A sum of squares for two coupled anharmonic coordinates

(a) A particle in two dimensions has H = −∇² + V with V = 2x⁴ + x³y/2 + 4y⁴ (ħ²/2m = 1). E₀ is its lowest energy. Enclose E₀ between a sum of squares and a Gaussian.
(b) As in (a), with V = 2x⁴ + 2x³y + 4y⁴.
(c) As in (a), with V = 2x⁴ + 4x³y + 4y⁴.

Bounds are rounded outwards (lower ones down, upper ones up). Gaps and percentages come from the rounded numbers as printed.

(a) For any real vector field W, H = ΣAᵢ†Aᵢ + U with Aᵢ = ∂ᵢ + Wᵢ and U = V + div W − |W|². So E₀ ≥ min U.

W = (3x/2, 3y/2) has div W = 3 and |W|² = 9x²/4 + 9y²/4, so
  U = 2x⁴ + x³y/2 + 4y⁴ − 9x²/4 − 9y²/4 + 3
    = 2(x² + xy/8 − y²/8 − 9/16)² + (127/32)(xy/127 + y² − 81/254)² + (119/254)(xy + 9/28)² + 429/224
and E₀ ≥ 429/224 > 1.91.

W = (5x/4, 3y/2) has div W = 11/4 and |W|² = 25x²/16 + 9y²/4, so
  U = 2x⁴ + x³y/2 + 4y⁴ − 25x²/16 − 9y²/4 + 11/4
    = 2(x² + xy/8 − y²/8 − 25/64)² + (127/32)(xy/127 + y² − 313/1016)² + (119/254)(xy + 109/476)² + 3891/1904
and E₀ ≥ 3891/1904 > 2.04.

Upper bound. Let ψ² be Gaussian with covariance C = [[α, κ], [κ, β]] and mean 0, so that its kinetic energy is tr C⁻¹/4. Here ⟨V⟩ = 6α² + 3ακ/2 + 12β². With α = 1/4, β = 1/4 and κ = 0, E₀ ≤ (1 + 1) + (3/8 + 3/4) = 25/8 < 3.13.

So 2.04 ≤ E₀ ≤ 3.13, a gap of 36% of the zero-point energy. Numerically (uncertified) E₀ ≈ 3.018. On the same scale the lower bounds 1.91 and 2.04 miss it by 37% and 32%, and the upper by 3.7%.

(b) W = (x, y) has div W = 2 and |W|² = x² + y², so
  U = 2x⁴ + 2x³y + 4y⁴ − x² − y² + 2
    = 2(x² + xy/2 − y²/4 − 1/4)² + (31/8)(2xy/31 + y² − 5/31)² + (15/31)(xy + 3/5)² + 8/5
and E₀ ≥ 8/5 = 1.6.

W = (7x/6 + y/6, x/6 + 3y/2) has div W = 8/3 and |W|² = 25x²/18 + 8xy/9 + 41y²/18, so
  U = 2x⁴ + 2x³y + 4y⁴ − 25x²/18 − 8xy/9 − 41y²/18 + 8/3
    = 2(x² + xy/2 − y²/4 − 25/72)² + (31/8)(2xy/31 + y² − 21/62)² + (15/31)(xy − 7/270)² + 4813/2430
and E₀ ≥ 4813/2430 > 1.98.

Upper bound. Here ⟨V⟩ = 6α² + 6ακ + 12β². With α = 1/4, β = 1/4 and κ = −1/40, E₀ ≤ (100/99 + 100/99) + (3/8 − 3/80 + 3/4) = 24613/7920 < 3.11.

So 1.98 ≤ E₀ ≤ 3.11, a gap of 38% of the zero-point energy. Numerically (uncertified) E₀ ≈ 2.994. On the same scale the lower bounds 1.60 and 1.98 miss it by 47% and 34%, and the upper by 3.9%.

(c) W = (x/2, y/2) has div W = 1 and |W|² = x²/4 + y²/4, so
  U = 2x⁴ + 4x³y + 4y⁴ − x²/4 − y²/4 + 1
    = 2(x² + xy − 3y²/4 − 1/16)² + (23/8)(12xy/23 + y² − 7/92)² + (5/23)(xy + 11/10)² + 57/80
and E₀ ≥ 57/80 > 0.71.

W = (x + y/2, x/2 + 3y/2) has div W = 5/2 and |W|² = 5x²/4 + 5xy/2 + 5y²/2, so
  U = 2x⁴ + 4x³y + 4y⁴ − 5x²/4 − 5xy/2 − 5y²/2 + 5/2
    = 2(x² + xy − 5y²/8 − 5/16)² + (103/32)(40xy/103 + y² − 105/206)² + (3/206)(xy + 5/6)² + 35/24
and E₀ ≥ 35/24 > 1.45.

Upper bound. Here ⟨V⟩ = 6α² + 12ακ + 12β². With α = 1/3, β = 1/4 and κ = −1/12, E₀ ≤ (9/11 + 12/11) + (2/3 − 1/3 + 3/4) = 395/132 < 3.00.

So 1.45 ≤ E₀ ≤ 3.00, a gap of 54% of the zero-point energy. Numerically (uncertified) E₀ ≈ 2.889. On the same scale the lower bounds 0.71 and 1.45 miss it by 75% and 50%, and the upper by 3.8%.